Relaxation rate of a birth–death process with saturable gain

A count n = 0, 1, 2, … rises by one at rate b(n) = 2(n + 1)/(n + 3) (saturable gain) and falls by one at rate d(n) = 0.5n + 40n/(n² + 9) (decay + substrate-inhibited removal). Bound the generator's gap Δ, with no cut-off on n.

Bounds are rounded outwards (lower ones down, upper ones up), and the constant B in Hardy's inequality is rounded up. Percentages come from the printed bounds.

For any observable f, the differences f(n+1) − f(n) decay under a tridiagonal matrix whose row n is −d(n), a(n) = b(n) + d(n+1), −b(n+1). Constants drop out, so its lowest level is Δ. A positive trial vector with successive ratios v(n) gives Chen's Barta-type bound Δ ≥ inf κ(n), κ = a(n) − d(n)/v(n−1) − b(n+1)v(n).
With v = 1, κ = (n⁶ + 9n⁵ − 43n⁴ − 481n³ − 508n² + 4782n + 9000)/[2(n + 3)(n + 4)(n² + 9)(n² + 2n + 10)], and runs 25/6, 2.45, 0.879, 29/210, −53/595, −16/153, −0.0502, 0.0196, …. Its least value is at n = 5, and gives no bound.
With v = 7/3, κ = (12n⁷ + 17n⁶ + 905n⁵ + 5917n⁴ + 15787n³ + 56796n² + 166086n + 128520)/[42(n + 3)(n + 4)(n² + 9)(n² + 2n + 10)], and runs 17/6, 3.425, 3.190, 2.9, 2.711, 2.611, 2.578, 2.596, 2.655, …. Its least value is at n = 6, so Δ ≥ 2.57.

From π(n+1)/π(n) = b(n)/d(n+1), the equilibrium π runs 0.853, 0.126, 0.018, 0.0026, …, with median 0. Hardy's inequality gives Δ ≥ 1/(4B), where B is the largest product of a tail's probability and the resistance Σ1/(πb) between it and the median. From the unrounded π, the largest is 0.147 × 1.76 for n ≥ 1. So Δ ≥ 1/(4 × 0.259) ≥ 0.965.

To force κ ≥ x, take p(n) = b(n+1)v(n) from the pivots p(n) = a(n) − x − b(n)d(n)/p(n−1). Long values of b, d and a are shown to five digits, but used unrounded:
n | b | d | a | p at x = 2.87, rounded down | at 2.88, up
0 | 2/3 | 0 | 31/6 | 2.296 | 2.287
1 | 1 | 4.5 | 106/13 | 3.323 | 3.307
2 | 1.2 | 93/13 | 281/30 | 3.913 | 3.891
3 | 4/3 | 49/6 | 146/15 | 4.08 | 4.055
4 | 10/7 | 8.4 | 2335/238 | 3.999 | 3.972
5 | 1.5 | 285/34 | 59/6 | 3.819 | 3.788
6 | 14/9 | 25/3 | 5159/522 | 3.618 | 3.582
7 | 1.6 | 483/58 | 3644/365 | 3.43 | 3.384
8 | 18/11 | 612/73 | 223/22 | 3.266 | 3.203
9 | 5/3 | 8.5 | 3380/327 | 3.128 | 3.034
10 | 22/13 | 945/109 | 275/26 | 3.016 | 2.862
11 | 12/7 | 231/26 | 3874/357 | 2.931 | 2.65
12 | 26/15 | 466/51 | 11.155 | 2.881 | 2.299
13 | 1.75 | 1677/178 | 1883/164 | 2.888 | 1.431
14 | 30/17 | 399/41 | 11.829 | – | −3.052
As p(13) ≥ (8/5)b(14), continue with v = 8/5. Then κ(14 + j) − 2.87 ≥ (75j⁷ + 6597j⁶ + 242931j⁵ + 4803055j⁴ + 53919880j³ + 327761458j² + 864238104j + 188164440)/[400(j + 17)(j + 18)(j² + 30j + 234)(j² + 28j + 205)] ≥ 0, so Δ ≥ 2.87. The pivot −3.052 shows that a finite block has a level at or below 2.88, so Δ ≤ 2.88.

The same two tests, with x optimized:
pivots kept | tail v | Δ ≥ | Δ ≤ | width over the best upper bound | seconds
3 | 16/7 | 2.58 | 3.67 | 38% | 0.4
6 | 16/7 | 2.58 | 3.25 | 23% | 0.3
9 | 9/4 | 2.75 | 3.04 | 10% | 0.4
11 | 15/8 | 2.857 | 2.945 | 3.1% | 0.3
14 | 8/5 | 2.87123 | 2.884 | 0.44% | 0.3
17 | 13/9 | 2.87202 | 2.87289 | 0.030% | 0.3
20 | 11/8 | 2.87204 | 2.87207 | 0.0010% | 0.4

So 2.87204 ≤ Δ ≤ 2.87207, a width of 0.0010% of the upper bound. Hardy reaches 34% of that bound, and v = 7/3 reaches 89%. The test function n has ⟨b⟩/Var n ≈ 0.720/0.200, about 1.25 times that bound (uncertified).